The muonic molecule ppμ with rounded masses: bounding the mean square distance from particle 3 from both sides by a moment bootstrap

Particles 1, 2 and 3 move with masses 9, 9 and 1 and charges 1, 1 and −1, and their centre of mass is at rest. The distances of 1 and 2 from 3 are a and b, and from each other u. Throughout, ∇² stands for Σ∇ᵢ²/mᵢ and ∇f·∇g for Σ∇ᵢf·∇ᵢg/mᵢ, summed over the moving particles. E is the ground-state energy. In units with ħ = 1, in which the Coulomb energy of unit charges at unit distance is 1,
  H = −∇²/2 + V, with V = −1/a − 1/b + 1/u.
Take it as known from a trial state that E ≤ −0.49524. The trial state's other means are not bounds, however. The task is to bound the mean square distance from particle 3 in the exact state, without a basis set.

Use Hylleraas's coordinates s = a + b, t = a − b and u. Let p = ab, and let c = (a² + b² − u²)/(2ab) be the cosine of the angle at 3. So V = 1/u − s/p, and the configurations are |t| ≤ u ≤ s. The lowest state is unique and has no nodes, so it is a function of s, t and u that is even in t. With Δ = ∇²,
  |∇s|² = 20/9 + 2c, |∇t|² = 20/9 − 2c, |∇u|² = 2/9, ∇s·∇t = 0, ∇s·∇u = s(1 − c)/(9u), ∇t·∇u = t(1 + c)/(9u), Δs = 20s/(9p), Δt = −20t/(9p), Δu = 4/(9u).
The quantity to bound is the mean of O = s²/4 + t²/4. In the trial state, which comes from a large variational calculation, this mean is about 7.7 (computed).

Let ψ be the lowest state, ⟨X⟩ the mean of X with weight |ψ|², and g = ∇ ln ψ. For any function f, ⟨f(H − E)⟩ = 0, which after integrating by parts reads
  ⟨f|g|²/2 + f(V − E) − Δf/4⟩ = 0.
For any vector field Y, integrating by parts gives
  ⟨Y·g + div Y/2⟩ = 0,
where div(h∇v) = ∇h·∇v + hΔv. Here Y and ∇f must stay bounded near the charges, have no jumps, and grow at most like a power, so that no boundary term is left. The bootstrap keeps a few of these identities, forgets that they come from a wave function, and allows any probability distribution of the configuration and of g that satisfies them. The bound is the most extreme mean of any allowed distribution. An identity that this distribution already satisfies can't improve it alone. One that it violates may not either, if other distributions tie with it. To prove a bound, add the identities with multipliers, so that f and Y become sums, and κ multiplies the virial theorem, ⟨|g|²/2 − V′/2⟩ = 0, where V′ is the derivative of V with respect to a dilation, which multiplies each term by its degree in length. Completing the square in g gives
  ⟨f(V − E) − κV′/2 − Δf/4 + div Y/2 − |Y|²/(2(f + κ))⟩ ≤ 0, provided that f ≥ 0 and f + κ ≥ 0.
As f ≥ 0, this stays true with E raised to −0.49524. Call the function in these brackets U. Then if O + U ≥ C everywhere, ⟨O⟩ ≥ C, and if O − U ≤ C everywhere, ⟨O⟩ ≤ C. “Proved” means that this was verified rigorously for all configurations by Bernstein subdivision. Proved bounds are rounded outwards. Limits are for ε → 0⁺, and a vanishing probability can still add to a mean that is large there. The distributions are rounded, so they meet even the kept identities only to within about 3% of their terms.

Each round scans a list of 25 simple identities for single additions, taking each f with its matching Y. It also looks for groups, by adding all the identities up to some degree and, if they gain, dropping the least useful in turn. It sets aside additions that gain too little, are numerically doubtful, or would bring more than 8 new identities or 18 in all. Of the rest it keeps the one with the largest estimate of ln(old gap/new gap)/(n + 1), even if another has a better bound. Here n is the number of identities added, and the gap is to the trial state's mean of O. Any other additions shown are picked afterwards, and only if their bounds are worse and don't nearly tie. The tests on the distributions also come afterwards, and play no part in the choice.

First the lower bound. Start with (1) and (2):
  (1) f = 1: ⟨|g|²⟩/2 + ⟨1/u⟩ − ⟨s/p⟩ − E = 0.
  (2) Y = ∇s: ⟨∇s·g⟩ + 10⟨s/p⟩/9 = 0.
With f = 0.8 and Y = 0.8∇s, ⟨O⟩ ≥ 0.7 is proved.

Round 1. Some of the candidate identities:
  (3) f = s: ⟨s|g|²⟩/2 + ⟨s/u⟩ − 5⟨s/p⟩/9 − ⟨s²/p⟩ − E⟨s⟩ = 0.
  (4) Y = s∇s: ⟨s∇s·g⟩ + 10/9 + 10⟨s²/p⟩/9 + ⟨c⟩ = 0.
  (5) Y = ∇u: ⟨∇u·g⟩ + 2⟨1/u⟩/9 = 0.
  (6) f = u: ⟨u|g|²⟩/2 − ⟨1/u⟩/9 + 1 − ⟨su/p⟩ − E⟨u⟩ = 0.
  (7) Y = u∇s: ⟨u∇s·g⟩ + ⟨s(1 − c)/u⟩/18 + 10⟨su/p⟩/9 = 0.
  (8) Y = u∇u: ⟨u∇u·g⟩ + 1/3 = 0.
  (9) Y = t∇t: ⟨t∇t·g⟩ + 10/9 − 10⟨t²/p⟩/9 − ⟨c⟩ = 0.
  (10) The virial theorem, from ⟨[H, G]⟩ = 0 for the generator G of dilations: ⟨|g|²⟩/2 + ⟨1/u⟩/2 − ⟨s/p⟩/2 = 0.
  (11) f = s²: ⟨s²|g|²⟩/2 − 10/9 + ⟨s²/u⟩ − 10⟨s²/p⟩/9 − ⟨c⟩ − ⟨s³/p⟩ − E⟨s²⟩ = 0.
  (12) Y = s²∇s: ⟨s²∇s·g⟩ + 20⟨s⟩/9 + 10⟨s³/p⟩/9 + 2⟨sc⟩ = 0.
Adding identities to those kept so far would give (computed):
  (3) and (4): ⟨O⟩ ≥ 1.0
  (10): ⟨O⟩ ≥ 2.0
  (5): ⟨O⟩ ≥ 0.9
  (11) and (12): ⟨O⟩ ≥ 0.9
  (3), (4), (5), (6), (7), (8), (9) and (10): ⟨O⟩ ≥ 5.1
Keep (3), (4), (5), (6), (7), (8), (9) and (10). Leaving one of them out would give, for example (computed):
  (3), (4), (5), (6), (7), (8) and (9) alone: ⟨O⟩ ≥ 3.8
  (3), (5), (6), (7), (8), (9) and (10) alone: ⟨O⟩ ≥ 3.5
With f = 2.76 + 1.1s + 8.9u, Y = (14 + 2s + 3u)∇s − 4t∇t + (23u − 42.6)∇u and κ = 23, ⟨O⟩ ≥ 5 is proved.
One more round was tried, but did not end in a better proved bound.

Now the upper bound. Start with (1) and (2).
No bound is found with these alone, so the search first adds (4), (6), (11), (13), (14), (15), (16) and (17):
  (13) f = u²: ⟨u²|g|²⟩/2 − 1/3 + ⟨u⟩ − ⟨su²/p⟩ − E⟨u²⟩ = 0.
  (14) Y = u²∇s: ⟨u²∇s·g⟩ + ⟨s(1 − c)⟩/9 + 10⟨su²/p⟩/9 = 0.
  (15) Y = tu∇t: ⟨tu∇t·g⟩ + ⟨t²(1 + c)/u⟩/18 + 10⟨u⟩/9 − 10⟨t²u/p⟩/9 − ⟨uc⟩ = 0.
  (16) f = t²: ⟨t²|g|²⟩/2 − 10/9 + ⟨t²/u⟩ + 10⟨t²/p⟩/9 + ⟨c⟩ − ⟨st²/p⟩ − E⟨t²⟩ = 0.
  (17) Y = t²∇s: ⟨t²∇s·g⟩ + 10⟨st²/p⟩/9 = 0.
With f = 37.5 + 10.3u + 0.6s² + 6.3t² + 5.56u² and Y = (34 + 3.5s + 2.7t² + 2.94u²)∇s − 5.6tu∇t, ⟨O⟩ ≤ 15.8 is proved.
The allowed distribution with the largest ⟨O⟩ is about this one (computed), which no wave function has:
  probability 0.512 at s = 6.1, t = 0, u = 3.1 (61° apart as seen from 3), with g = −0.576∇s
  probability 0.35 at s = 7.13, t = 5.11, u = 6.6 (114° apart as seen from 3), with g = −0.475∇s + 0.348∇t
  probability 0.076 at s = 3, t = 0, u = 3 (in line on opposite sides of 3), with g = −0.573∇s
  probability 0.062 at s = 8.1, t = 7.2, u = 7.2 (in line on the same side of 3), with g = −0.463∇s + 0.379∇t
  probability 4.1ε⁴ at s = 1/ε² + 1/ε, t = 1/ε², u = 1/ε² (both far away, in line on the same side of 3), with g = −0.453∇s + 0.449∇t
  probability 0.088ε² at s = ε + ε², t = ε, u = ε (both at 3, in line on the same side of 3), with g = −0.907∇s

Round 1. Some of the candidate identities, tested on this distribution with E = −0.49524:
  (5) as above.
    Here the left side is −0.0598 + 0.0560 ≈ −0.0038.
  (7) as above.
    Here the left side is −5.35 + 0.07 + 5.62 ≈ 0.34.
  (8) as above.
    Here the left side is −0.240 + 0.333 ≈ 0.093.
  (9) as above.
    Here the left side is 1.93 + 1.11 − 2.68 − 0.09 ≈ 0.27.
  (10) as above.
    Here the left side is 0.422 + 0.126 − 0.581 ≈ −0.033.
Adding identities to those kept so far would give (computed):
  (5), (7), (8) and (9): ⟨O⟩ ≤ 11.3
  (5): no gain (meaning under about 1% of what is left to gain)
  (10): ⟨O⟩ ≤ 15.2
Keep (5), (7), (8) and (9). Leaving one of them out would give, for example (computed):
  (5), (7) and (8) alone: ⟨O⟩ ≤ 12.0
  (5), (7) and (9) alone: ⟨O⟩ ≤ 15.1
With f = 44.4 + 33.8u + 0.51s² + 7.6t² + 4.877u² and Y = (40.3 + 3.7s + 13u + 3.8t² + 2.09u²)∇s + (−7t − 5.8tu)∇t + (50u − 130)∇u, ⟨O⟩ ≤ 11.5 is proved.

Round 2. Some of the candidate identities:
  (18) Y = u²∇u: ⟨u²∇u·g⟩ + 4⟨u⟩/9 = 0.
  (19) Y = su∇s: ⟨su∇s·g⟩ + ⟨s²(1 − c)/u⟩/18 + 10⟨u⟩/9 + 10⟨s²u/p⟩/9 + ⟨uc⟩ = 0.
  (20) Y = st∇t: ⟨st∇t·g⟩ + 10⟨s⟩/9 − 10⟨st²/p⟩/9 − ⟨sc⟩ = 0.
  (21) Y = s∇u: ⟨s∇u·g⟩ + ⟨s(5 − c)/u⟩/18 = 0.
Adding identities to those kept so far would give (computed):
  (18), (19) and (20): ⟨O⟩ ≤ 10.5
  (10): ⟨O⟩ ≤ 11.2
  (21): no gain
Keep (18), (19) and (20). Leaving one of them out would give, for example (computed):
  (18) and (19) alone: ⟨O⟩ ≤ 10.7
  (18) and (20) alone: ⟨O⟩ ≤ 11.0
With f = 42.87 + 32.97u + 0.55s² + 7.9t² + 5.973u² and Y = (39.3 + 3.16s + 14u + 0.3su + 4.4t² + 1.99u²)∇s + (−5t − st − 5.3tu)∇t + (−118 + 40u + 3u²)∇u, ⟨O⟩ ≤ 10.6 is proved.
One more round was tried, but did not end in a better proved bound.

Together, 5 ≤ ⟨O⟩ ≤ 10.6.